A ring of 17 squares around 1/2 of a flux quantum

· A B C D ·
· E ○ ○ F ·
G H I J K L
M N O P Q ·

A flux f = 1/2 threads the hole ○, and the lettered unit squares are field-free, with Neumann walls. Bound the lowest eigenvalue λ₁ of the continuum magnetic Laplacian.

Bounds, including those on the difference between two levels, are rounded outwards (lower ones down, upper ones up). Gaps and that difference come from the printed bounds.

For an upper bound, let ψ have constant modulus, and let its phase change only across the strips from the hole to the outside: B, C, E and F of length 1; IO and JP of length 2. They add like resistors, to Σ1/length = 5, so λ₁ ≤ π²/(17×5) ≤ 0.117.

From below, split ψ into its means on the squares and a remainder, which costs at least π². That gives 1/λ₁ ≤ 1/a + 1/π², where a is the lowest level of the squares' graph Laplacian, with the phase π on HI and NO. Less 0.0431, that matrix has these Gaussian pivots:

square | neighbours | diagonal | pivot
A | B E | 1.9569 | 1.957
B | A C | 1.9569 | 1.446
C | B D | 1.9569 | 1.265
D | C F | 1.9569 | 1.167
E | A H | 1.9569 | 1.100
F | D K | 1.9569 | 1.048
G | H M | 1.9569 | 1.957
H | E G I N | 3.9569 | 2.491
I | H J O | 2.9569 | 2.555
J | I K P | 2.9569 | 2.566
K | F J L Q | 3.9569 | 2.617
L | K | 0.9569 | 0.575
M | G N | 1.9569 | 1.322
N | H M O | 2.9569 | 1.314
O | I N P | 2.9569 | 1.275
P | J O Q | 2.9569 | 1.234
Q | K P | 1.9569 | 0.00031

All 17 are positive, so a > 0.0431 and λ₁ ≥ 0.0429. On Crouzeix–Raviart triangles of diameter h:

h | edges | Liu's bound | linear Ritz | gap/Ritz | time
1 | 115 | 0.0478 | 0.0601 | 20% | 10 ms
1/2 | 434 | 0.0507 | 0.0557 | 9.0% | 40 ms
1/4 | 1684 | 0.0520 | 0.0540 | 3.7% | 70 ms
1/8 | 6632 | 0.05261 | 0.05338 | 1.4% | 0.2 s

Given Liu's bound on a higher level, Lehmann–Goerisch with quartic elements encloses two.

f | graph bound | given | λ₁ | λ₂ | strips' bound
1/12 | 0.00181 | λ₃ ≥ 0.371 | 0.002216 to 0.002217 | 0.2790 to 0.2791 | π²/3060 ≤ 0.00323
1/6 | 0.00718 | λ₃ ≥ 0.409 | 0.008759 to 0.008760 | 0.2410 to 0.2411 | π²/765 ≤ 0.0130
1/4 | 0.0156 | λ₃ ≥ 0.446 | 0.01924 to 0.01925 | 0.2041 to 0.2042 | π²/340 ≤ 0.0291
1/3 | 0.0266 | λ₃ ≥ 0.478 | 0.03266 to 0.03267 | 0.1711 to 0.1712 | 4π²/765 ≤ 0.0517
5/12 | 0.0375 | λ₃ ≥ 0.499 | 0.04628 to 0.04629 | 0.1456 to 0.1457 | 5π²/612 ≤ 0.0807
1/2 | 0.0429 | λ₃ ≥ 0.507 | 0.05298 to 0.05299 | 0.1348 to 0.1349 | π²/85 ≤ 0.117

At f = 1/2 they avoid crossing by 0.0818 to 0.0820, and the lower quartic state has these probabilities, in percent and uncertified:

  · 2.0 0.5 0.2 1.4   ·
  · 4.5   ○   ○ 3.7   ·
8.3 7.6 8.0 7.7 6.7 6.9
9.0 8.7 8.6 8.3 7.9   ·